Building the Kantorovich potential of four electrons on 9 sites of a triangular lattice

A finite lattice model has four electrons, at most one per site. Along two unit vectors at 60°, the sites are A (2,0), B (3,0), C (1,1), D (2,1), E (3,1), F (1,2), G (2,2), H (3,2), J (0,3):

   A B
  C D E
   F G H
  J

The Coulomb pair energy 36/r is rounded to w = 36, 21, 18, 14, 12 at squared distances r² = 1, 3, 4, 7, 9. The mean occupations are ρ = A 0.6, B 0.4, C 0.2, D 0.5, E 0.6, F 0.2, G 0.3, H 0.6, J 0.6. A plan is a mixture of configurations (lists of occupied sites) with these means, and V is the least mean repulsion of any plan. No quantum state with these occupations has less.

The pair energies are
   B  C  D  E  F  G  H  J
A 36 36 36 21 21 18 14 14
B    21 36 36 18 21 18 12
C       36 18 36 21 14 21
D          36 36 36 21 18
E             21 36 36 14
F                36 18 36
G                   36 21
H                      14

Given any potential u on the sites, call a configuration's repulsion minus its sum of u its net energy. If c is the lowest of the 126 net energies, averaging gives V ≥ c + Σ u_i ρ_i. Start from the Hartree potential Σ_{j≠i} w_ij ρ_j, rounded: u = A 79, B 93, C 93, D 106, E 94, F 101, G 104, H 73, J 57. The lowest is BCFG, with c = 153 − 93 − 93 − 101 − 104 = −238, so V ≥ −238 + 342 = 104.

If every lowest configuration has at most k electrons in a set S, but ρ(S) > k, raising u on S by δ gains δ(ρ(S) − k), until a fuller configuration ties. Each step scans many sets for an S with a large gain. It lists the configurations that are lowest, then one that ties with them soonest and its present net energy.
1. S = ADJ has ρ = 1.7 but gets none from BCFG. BCGJ has 1 there, at 117 − 93 − 93 − 104 − 57 = −230, so δ = 8. Now u = (87, 93, 93, 114, 94, 101, 104, 73, 65), c = −238, V ≥ 117.6.
2. S = EHJ has ρ = 1.8 but gets at most 1 from BCFG, BCGJ. AEGJ has 2 there, at 124 − 87 − 94 − 104 − 65 = −226, so δ = 12. Now u = (87, 93, 93, 114, 106, 101, 104, 85, 77), c = −250, V ≥ 127.2.
3. S = ABCDEGH has ρ = 3.2 but gets 3 from AEGJ, BCGJ, BDHJ. BCGH has 4 there, at 131 − 93 − 93 − 104 − 85 = −244, so δ = 6. Now u = (93, 99, 99, 120, 112, 101, 110, 91, 77), c = −268, V ≥ 128.4.
4. S = ACDF has ρ = 1.5 but gets 1 from AEGJ, BCGH, BCGJ, BDHJ. AEFH has 2 there, at 131 − 93 − 112 − 101 − 91 = −266, so δ = 2. Now u = (95, 99, 101, 122, 112, 103, 110, 91, 77), c = −270, V ≥ 129.4.
5. S = ACD has ρ = 1.3 but gets 1 from AEFH, AEGJ, BCGH, BCGJ, BDHJ. CDEJ has 2 there, at 143 − 101 − 122 − 112 − 77 = −269, so δ = 1. Now u = (96, 99, 102, 123, 112, 103, 110, 91, 77), c = −271, V ≥ 129.7.
6. S = ABDE has ρ = 2.1 but gets at most 2 from AEFH, AEGJ, BCGH, BCGJ, BDHJ, CDEJ. ADEJ has 3 there, at 139 − 96 − 123 − 112 − 77 = −269, so δ = 2. Now u = (98, 101, 102, 125, 114, 103, 110, 91, 77), c = −275, V ≥ 129.9.
7. S = ABC has ρ = 1.2 but gets 1 from ADEJ, AEFH, AEGJ, BDHJ, CDEJ. ACEG has 2 there, at 150 − 98 − 102 − 114 − 110 = −274, so δ = 1. Now u = (99, 102, 103, 125, 114, 103, 110, 91, 77), c = −276, V ≥ 130.1.

The lowest configurations can now be mixed into ρ, and such a plan attains the bound:
probability | configuration | repulsion | sum of u
0.4 | BDHJ | 36 + 18 + 12 + 21 + 18 + 14 = 119 | 395
0.2 | ACEG | 36 + 21 + 18 + 18 + 21 + 36 = 150 | 426
0.2 | AEFH | 21 + 21 + 14 + 21 + 36 + 18 = 131 | 407
0.1 | ADEJ | 36 + 21 + 14 + 36 + 18 + 14 = 139 | 415
0.1 | AEGJ | 21 + 18 + 14 + 36 + 14 + 21 = 124 | 400
Hence V = 0.4·119 + 0.2·150 + 0.2·131 + 0.1·139 + 0.1·124 = 130.1, which is 40.84 below the mean field, Σ_{i<j} w_ij ρ_i ρ_j = 170.94. Relative to that 40.84, the gap was 64% initially, 7.1% after step 2, 1.7% after step 4 and 0.49% after step 6.

An error in the potential leaves the bound valid, at this price:
change | a lowest configuration | change in c | change in Σ u_i ρ_i | loss
u_A + 5 | ACEG | −5 | 3 | 2
u_A − 5 | BCEG | 0 | −3 | 3
u_H + 5 | AEFH | −5 | 3 | 2
u_H − 5 | ACEG | 0 | −3 | 3
u_D + 5 | ADEJ | −5 | 2.5 | 2.5
u_D − 5 | ACEG | 0 | −2.5 | 2.5
u_G + 5 | ACEG | −5 | 1.5 | 3.5
u_G − 5 | ADEJ | 0 | −1.5 | 1.5